Partition function of an Ising spin glass on a preferential-attachment graph

Spins σ = ±1 on sites a to o have H = −ΣJσσ′ over 26 bonds.
J = 1: ad, ah, aj, co, dh, ei, hl, hn
J = −1: ae, bc, bi, ik, jn
J = 2: ak, al, be, bf, cd, dg, hj
J = −2: ac, ag, bm, cf, dm, ho
Bound ln Z at kT = 3.

Bounds are rounded outwards (lower ones down, upper ones up), and the gaps between them come from the printed numbers.

As a trial state, keep only the tree ac, ag, ah, ak, al, be, bf, cf, dg, dm, hj, ho, ik, jn. Correlations multiply along it, with t₁ = tanh(1/3) = 0.3215 and t₂ = tanh(2/3) = 0.5828, so the other bonds' J⟨σσ⟩ are: ad via g, −t₂²; ae via cfb, −t₂⁴; aj via h, t₁t₂; bc via f, t₂²; bi via fcak, t₁t₂⁴; bm via fcagd, −2t₂⁶; cd via ag, 2t₂³; co via ah, t₁t₂²; dh via ga, −t₁t₂²; ei via bfcak, −t₁t₂⁵; hl via a, t₁t₂; hn via j, −t₁t₂. Gibbs–Bogoliubov adds (t₁t₂ + 2t₂³ − t₂⁴ + t₁t₂⁴ − t₁t₂⁵ − 2t₂⁶)/T to 15 ln 2 + 11 ln cosh(2/3) + 3 ln cosh(1/3), so ln Z ≥ 12.978. Retuning the tree's correlations gives 13.125, with ah moving most, to 0.71.

If a random tree contains each bond with probability ρ, then H is the mean of tree models with couplings J/ρ, and convexity bounds ln Z from above. With the two trees
ad, ae, aj, ak, bf, bm, cd, dg, dh, dm, ei, hl, ho, jn
ac, ag, ah, al, bc, be, bi, bm, cf, co, dg, hj, hn, ik
equally likely, ln Z ≤ 15 ln 2 + (11/2) ln cosh(4/3) + (17/2) ln cosh(2/3) ≤ 16.052. Weighting all spanning trees by Π|J| makes ρ = |J| times the effective resistance: it runs from about 0.24 on ad to about 0.79 on ak. The unrounded values give 15.887.

Any n sites can hold Σρ ≤ n − 1, and within that limit the best ρ evens out |J|/ρ. Taking the densest part each time, and then contracting it, gives the bonds among a, b, c, d, e, f, g, m, with Σ|J| = 21 for seven tree bonds; then ah, aj, al, co, dh, hj, hl, ho, with Σ|J| = 11 for four tree bonds; then ak, bi, ei, ik, with Σ|J| = 5 for two tree bonds; then hn, jn, with Σ|J| = 2 for one tree bond. So ln Z ≤ 15 ln 2 + 7 ln cosh(1) + 4 ln cosh(11/12) + 2 ln cosh(5/6) + ln cosh(2/3) ≤ 15.755, whatever the signs.

Splitting Z by the relative signs of some spins merges them into one, which feels the sum of their fields. Each line bounds one branch's ln Z with its own best ρ, after any constant ΣJσσ′/T among the merged spins.
a = d: field −e + 2h + j + 2k + 2l − 2m; 1/3 + 14 ln 2 + 3 ln cosh(8/9) + 8 ln cosh(5/6) + ln cosh(2/3) ≤ 13.8062
a = −d: field −4c − e − 4g + j + 2k + 2l + 2m; −1/3 + 14 ln 2 + 2 ln cosh(4/3) + 4 ln cosh(1) + 2 ln cosh(5/6) + 4 ln cosh(3/4) + ln cosh(2/3) ≤ 14.3876
a = d = b: field −c + e + 2f + 2h − i + j + 2k + 2l − 4m; 1/3 + 13 ln 2 + ln cosh(4/3) + 6 ln cosh(8/9) + 4 ln cosh(2/3) ≤ 12.993
a = d = −b: field c − 3e − 2f + 2h + i + j + 2k + 2l; 1/3 + 13 ln 2 + ln cosh(1) + 6 ln cosh(8/9) + 2 ln cosh(5/6) + ln cosh(2/3) ≤ 12.724
a = −d = b: field −5c + e + 2f − 4g − i + j + 2k + 2l; −1/3 + 13 ln 2 + ln cosh(5/3) + 2 ln cosh(4/3) + 4 ln cosh(3/4) + 4 ln cosh(2/3) ≤ 12.964
a = −d = −b: field −3c − 3e − 2f − 4g + i + j + 2k + 2l + 4m; −1/3 + 13 ln 2 + 2 ln cosh(4/3) + 2 ln cosh(7/6) + ln cosh(1) + 2 ln cosh(5/6) + 4 ln cosh(3/4) + ln cosh(2/3) ≤ 13.526
The table sums Z over these branches and those of further splits, giving each its own retuned tree for the lower bound. The spins are picked greedily for the upper bound, in an untimed search. Gaps are relative to ln Z − 15 ln 2, which by enumeration is 3.237.
spins merged | ln Z ≥ | ln Z ≤ | gap | time
ad | 13.313 | 14.832 | 47% | 0.2 s
adb | 13.448 | 14.484 | 32% | 0.2 s
adbi | 13.494 | 14.207 | 22% | 0.4 s
adbif | 13.530 | 13.995 | 14% | 0.7 s
adbifh | 13.592 | 13.920 | 10% | 1 s
adbifhj | 13.621 | 13.755 | 4.1% | 2 s
adbifhjc | 13.633 | 13.634 | 0.031% | 0.4 s

Of eight rings of 3 bonds, acd, adg, bei and hjn are frustrated; of twelve rings of 4 bonds, acbe, acdh, agdh, ahnj, bcdm and cdho are frustrated. Enumeration gives the levels −25 (×40), −23 (×24), −21 (×64), −19 (×238), … and ln Z = 13.634. Bethe's choice ρ = 1 gives 13.804, which the bounds already show to be too high. At other temperatures, without branching, ln Z is bounded as follows.
T | tree ≥ | exact | reweighted ≤
12 | 10.56 | 10.62 | 10.78
6 | 11.07 | 11.27 | 11.87
3/2 | 19.92 | 20.73 | 27.06
3/4 | 36.12 | 37.07 | 52.71